Casimir inequalities for the spin-1 Heisenberg two-leg ladder

Each cell n ∈ ℤ has spins aₙ and bₙ of length 1 (ħ = 1), and

H = Σₙ [4 (aₙ·aₙ₊₁ + bₙ·bₙ₊₁) − 3 aₙ·bₙ].

Bound the ground-state energy per cell, e, in exact rationals by adding angular momenta.

Bounds and percentage ranges are rounded outwards (lower ends down, upper ends up). The gap and percentages come from the printed bounds.

Averaged over n, let x = ⟨aₙ·aₙ₊₁ + bₙ·bₙ₊₁⟩/2 and y = ⟨aₙ·bₙ⟩, so that e = 8x − 3y. A block here is two groups of spins, with one coupling inside each and one between them. The pairs in a group of total length A add up to [A(A + 1) − Σs(s + 1)]/2, and groups of lengths A ≥ B have a scalar product in [−B(A + 1), AB]. A block's lowest level, averaged over its images under the lattice's symmetries, is a linear inequality on the means, and a linear program combines these.

Single bonds give x ≥ −2 and y ≤ 1, so e ≥ −16 − 3 = −19.

Blocks of three spins:
- a₂·(a₁ + a₃) ≥ −1×(2 + 1), so x ≥ −3/2 (the last optimum had −2).
Then e = 8x − 3y ≥ −12 − 3 = −15. An optimal point is x = −3/2, y = 1. Such blocks of four, five or six gain nothing in x and y alone.

All two-group blocks of up to six among seven consecutive spins (ordered a₁, b₁, a₂, …), with 7 unknowns, stay at −15.

From above, take products of blocks in which two groups at full length are coupled to their least total spin. The projection theorem gives the moments, and a bond between blocks has their product. Periods of 1, 2, 3 and 4 cells were searched.
- Single spins, repeated every two cells: point a₁, b₁ up and a₂, b₂ down. Then x = −1 and y = 1, so e ≤ −11.
- Pairs: nothing lower was found.
- Up to five spins: nothing lower was found.

Numerically, locally translation-invariant density matrices on 7 spins certify e ≥ −13.817 (0.3 s for the best cluster tried), and a matrix-product state of bond dimension 32 certifies e ≤ −13.257 (0.8 s). The gap between the rational bounds −15 and −11 is 4.00, about 30% of |e| ≈ 13.257. By the numerical bounds, the rational lower bound's own error is 29 to 44% of that gap.

The matrix-product state has x = −1.3275 and y = 0.8791 (uncertified). Its excess over −15, which includes its own error, is the sum of each inequality's slack times its multiplier:

inequality | slack | multiplier | product
x ≥ −3/2 | 0.1725 | 8 | 1.3800
y ≤ 1 | 0.1209 | 3 | 0.3627

These products, from the rounded means, add up to 1.7427.